Density-matrix bounds for AlS as its bond stretches, (9e, 8o)

The bond length is set to r = 1.7, 2.03, 2.4, 2.9, 3.5, 4.1 and 5.1 Å. At each point H is the Coulomb Hamiltonian of 9 electrons in the 8 natural orbitals of a ²A₁ CASSCF/cc-pVDZ solution, with 10 inner orbitals (6 a₁, 2 b₁, 2 b₂) kept full. The orbitals are instead those of ²B₁ at 2.9, 3.5, 4.1 and 5.1 Å. This finite model is defined by its integrals in double precision, and its lower bounds say nothing about the continuum.

Orbitals at 2.03 Å (C2v labels; main atomic weights):
1 (a₁): mainly s (σ); S 3s 79%, Al 3p 10%
2 (b₁), 3 (b₂): π; S 3p 81%, Al 3p 18%
4 (a₁): σ; S 3p 59%, Al 3s 31%
5 (a₁): σ on Al; Al 3s 42%, Al 3p 39%
6 (b₁), 7 (b₂): π*; Al 3p 62%, S 3p 17%, non-valence 21%
8 (a₁): σ*; Al 3p 32%, S 3p 19%, non-valence 27%

E(r) is H's lowest doublet eigenvalue, in millihartree (mEh) from −639.448 hartree. The correlation energy will mean its depth below Φ, the high-spin determinant of these orbitals with most weight in that state. How do the lower bounds hold up along this path, and what do they prove about its shape?

Energy bounds are rounded outwards (lower ones down, upper ones up). The gaps and percentages that follow come from the printed numbers.

⟨H⟩ is linear in the one- and two-electron density matrices (the moments), so its minimum under conditions that every state obeys is a lower bound, here certified in interval arithmetic. The minimizing moments are called the optimum. With annihilators a, occupations n = a†a and their total N, ⟨B†B⟩ ≥ 0 for any linear combination B of monomials aa (D), a†a† (Q) or a†a (G). For aaa (T1) or a†aa (T2), the three-electron terms cancel in ⟨B†B + BB†⟩ ≥ 0. With S_z = S = 1/2, the sum rules are ⟨X(N↑ − 5)⟩ = ⟨X(N↓ − 4)⟩ = ⟨XS₊⟩ = 0 for X = 1 or a†a.

Full CI gives the trial state Ψ, which is numerically exact, so the gaps below are the lower bounds' own slack.
r | state | natural occupations | weight of Φ | correlation energy | E ≤
1.7 Å | ²A₁ | 2.00 1.98 1.98 1.97 1.00 0.03 0.03 0.02 | 0.96 | 57.5 | 17.455
2.03 Å | ²A₁ | 2.00 1.96 1.96 1.96 1.01 0.04 0.04 0.03 | 0.94 | 69.4 | −69.820
2.4 Å | ²A₁ | 2.00 1.95 1.95 1.93 1.01 0.05 0.05 0.05 | 0.91 | 79.3 | −45.102
2.9 Å | ²B₁ | 2.00 1.99 1.96 1.89 1.00 0.06 0.06 0.05 | 0.92 | 48.7 | −17.062
3.5 Å | ²B₁ | 2.00 1.98 1.92 1.86 1.00 0.13 0.06 0.05 | 0.87 | 56.7 | 22.946
4.1 Å | ²B₁ | 2.00 1.99 1.91 1.62 1.00 0.37 0.05 0.05 | 0.73 | 80.4 | 48.029
5.1 Å | ²B₁ | 2.00 2.00 1.91 1.20 1.00 0.80 0.05 0.05 | 0.47 | 139 | 59.285
At 5.1 Å, Φ is a poor reference. It may lie well above the Hartree–Fock determinant, which would make the relative gaps there look smaller.

Lower bounds, with each gap as a share of the correlation energy:
r | DQ | DQG | DQG+T1 | DQG+T1+T2
1.7 Å | −256 (476%) | 10.02 (13%) | 14.68 (4.8%) | 17.286 (0.29%)
2.03 Å | −442 (536%) | −78.97 (13%) | −74.04 (6.1%) | −70.139 (0.46%)
2.4 Å | −524 (604%) | −59.53 (18%) | −52.12 (8.8%) | −45.730 (0.79%)
2.9 Å | −640 (1279%) | −28.32 (23%) | −23.02 (12%) | −17.336 (0.56%)
3.5 Å | −775 (1407%) | 10.27 (22%) | 15.23 (14%) | 22.610 (0.59%)
4.1 Å | −893 (1170%) | 37.48 (13%) | 40.76 (9.0%) | 47.335 (0.86%)
5.1 Å | −1020 (776%) | 50.34 (6.4%) | 53.85 (3.9%) | 57.804 (1.1%)
mean seconds | 0.3 | 0.5 | 1.0 | 7.8

Next is the DQG optimum, uncertified. An eigenvalue is the least value of a condition's mean square over B with coefficients of norm 1 (– if above −10⁻⁵). At 2.4 Å, 2.9 Å, 3.5 Å, 4.1 Å and 5.1 Å another doublet is so close that the optimum may resemble a mixture of states.
r | DQG gap | largest difference from Ψ's occupations | T1 eigenvalue | T2 eigenvalue | gap closed by T1
1.7 Å | 7.435 | 0.0082 | −0.0068 | −0.011 | 63%
2.03 Å | 9.15 | 0.017 | −0.0088 | −0.013 | 54%
2.4 Å | 14.428 | 0.20 | −0.016 | −0.022 | 51%
2.9 Å | 11.258 | 0.13 | −0.024 | −0.027 | 47%
3.5 Å | 12.676 | 0.14 | −0.032 | −0.044 | 39%
4.1 Å | 10.549 | 0.088 | −0.030 | −0.054 | 31%
5.1 Å | 8.945 | 0.058 | −0.031 | −0.056 | 39%

At 2.03 Å, Ψ has the leading weights |22221000⟩ 0.937, |21121110⟩ 0.0095, |20221200⟩ 0.0066 (digits are occupations of that point's natural orbitals, in order). The DQG optimum violates T2, for example on orbitals 2, 3 [π] and 6, 7 [π*]. Take B₁ = a†₃↓a₇↑a₂↑ and B₂ = a†₇↓a₇↑a₆↑ (braces are anticommutators).
rounded mean of | Ψ | DQG
{B₁†, B₁} = n₂↑(1−n₃↓)n₇↑ + (1−n₂↑)n₃↓(1−n₇↑) = n₃↓ − n₂↑n₃↓ + n₂↑n₇↑ − n₃↓n₇↑ | 0.022 | 0.029
{B₂†, B₂} = n₆↑n₇↑(1−n₇↓) + (1−n₆↑)(1−n₇↑)n₇↓ | 0.008 | −0.001
{B₁†, B₂} = [n₇↑ + (1−n₇↑)]a†₂↑a†₇↓a₆↑a₃↓ = a†₂↑a†₇↓a₆↑a₃↓ | −0.011 | −0.012
The last column's −0.001 for B₂ is already impossible, and the cross term makes it worse. For B = B₁ + 2B₂, ⟨B†B + BB†⟩ = 0.029 − 4×0.001 − 4×0.012 = −0.023, against 0.010 in Ψ. Alone, this 2×2 block gives E ≥ −78.87, closing 1.1% of the gap.

That optimum also violates T1, for example on orbitals 2 [π] and 6 [π*]. For B = a₆↓a₂↓a₂↑, {B†, B} = n₂↑n₂↓n₆↓ + (1−n₂↑)(1−n₂↓)(1−n₆↓) = 1 − n₂↑ − n₂↓ − n₆↓ + n₂↑n₂↓ + n₂↑n₆↓ + n₂↓n₆↓ has the mean 0.003 in Ψ, but −0.002 in that optimum. Alone, this inequality gives E ≥ −78.95, closing 0.2% of the gap.

At 2.4 Å, where the DQG gap is largest in mEh, Ψ has the leading weights |22221000⟩ 0.909, |22211001⟩ 0.015, |21121110⟩ 0.011. The DQG optimum violates T1, for example on orbitals 2 [π], 4 [σ] and 6 [π*]. Take B₁ = a₆↑a₄↑a₂↓ and B₂ = a₆↓a₄↑a₂↑.
rounded mean of | Ψ | DQG
{B₁†, B₁} = n₂↓n₄↑n₆↑ + (1−n₂↓)(1−n₄↑)(1−n₆↑) = 1 − n₂↓ − n₄↑ − n₆↑ + n₂↓n₄↑ + n₂↓n₆↑ + n₄↑n₆↑ | 0.0164 | 0.0124
{B₂†, B₂} = n₂↑n₄↑n₆↓ + (1−n₂↑)(1−n₄↑)(1−n₆↓) | 0.0121 | 0.0020
{B₁†, B₂} = [n₄↑ + (1−n₄↑)]a†₂↓a†₆↑a₆↓a₂↑ = a†₂↓a†₆↑a₆↓a₂↑ | −0.0127 | −0.0101
In the last column the cross term's size exceeds the Cauchy–Schwarz limit √(0.0124×0.0020) = 0.0050. For B = B₁ + B₂, ⟨B†B + BB†⟩ = 0.0124 + 0.0020 − 2×0.0101 = −0.0058, against 0.0031 in Ψ. Alone, this 2×2 block gives E ≥ −59.51, closing 0.1% of the gap.

That optimum also violates T2, for example on orbitals 3 [π] and 6, 7 [π*]. For B = a†₆↑a₇↓a₃↓, {B†, B} = n₃↓(1−n₆↑)n₇↓ + (1−n₃↓)n₆↑(1−n₇↓) = n₆↑ − n₃↓n₆↑ + n₃↓n₇↓ − n₆↑n₇↓ has the mean 0.004 in Ψ, but −0.006 in that optimum. Alone, this inequality gains next to nothing.

At 5.1 Å, Ψ has the leading weights |22221000⟩ 0.466, |22201200⟩ 0.273, |22211100⟩ 0.216. The DQG optimum violates T2, for example on orbitals 3 [Al 3sσ], 4 [σ] and 6 [σ*]. Take B₁ = n₃↑a₄↓, B₂ = n₃↓a₄↓ and B₃ = a†₃↑a₆↑a₃↓.
rounded mean of | Ψ | DQG
{B₁†, B₁} = n₃↑n₄↓ + n₃↑(1−n₄↓) = n₃↑ | 0.956 | 0.928
{B₂†, B₂} = n₃↓n₄↓ + n₃↓(1−n₄↓) | 0.957 | 0.927
{B₃†, B₃} = (1−n₃↑)n₃↓n₆↑ + n₃↑(1−n₃↓)(1−n₆↑) | 0.002 | −0.005
{B₁†, B₂} = n₃↑n₃↓n₄↓ + n₃↑n₃↓(1−n₄↓) = n₃↑n₃↓ | 0.955 | 0.925
{B₁†, B₃} = −a†₃↑a†₄↓a₃↑a†₃↑a₆↑a₃↓ = −a†₃↑a†₄↓a₆↑a₃↓ | −0.001 | −0.023
{B₂†, B₃} = −a†₃↑a₆↑a₃↓a†₃↓a†₄↓a₃↓ = a†₃↑a†₄↓a₆↑a₃↓ | 0.001 | 0.023
The last column's −0.005 for B₃ is already impossible, and the cross terms make it worse. For B = B₁ − B₂ + B₃, ⟨B†B + BB†⟩ = 0.928 + 0.927 − 0.005 − 2×0.925 − 2×0.023 − 2×0.023 = −0.092, against 0.001 in Ψ. Alone, this 3×3 block, the better of two tried, gives E ≥ 51.59, closing 14% of the gap.

One point's lower bound and another's upper bound enclose E(5.1 Å) − E(2.03 Å), which the trial energies put at 129.105.
conditions | at least | at most | width over that
DQG | 50.34 − (−69.820) = 120.16 | 59.285 − (−78.97) = 138.255 | 14%
DQG+T1 | 53.85 − (−69.820) = 123.67 | 59.285 − (−74.04) = 133.325 | 7.5%
DQG+T1+T2 | 57.804 − (−69.820) = 127.624 | 59.285 − (−70.139) = 129.424 | 1.4%
DQG proves that 2.03 Å is the lowest of these points in this orbital space, whereas DQ cannot rule out 1.7 Å, 2.4 Å, 2.9 Å, 3.5 Å, 4.1 Å or 5.1 Å.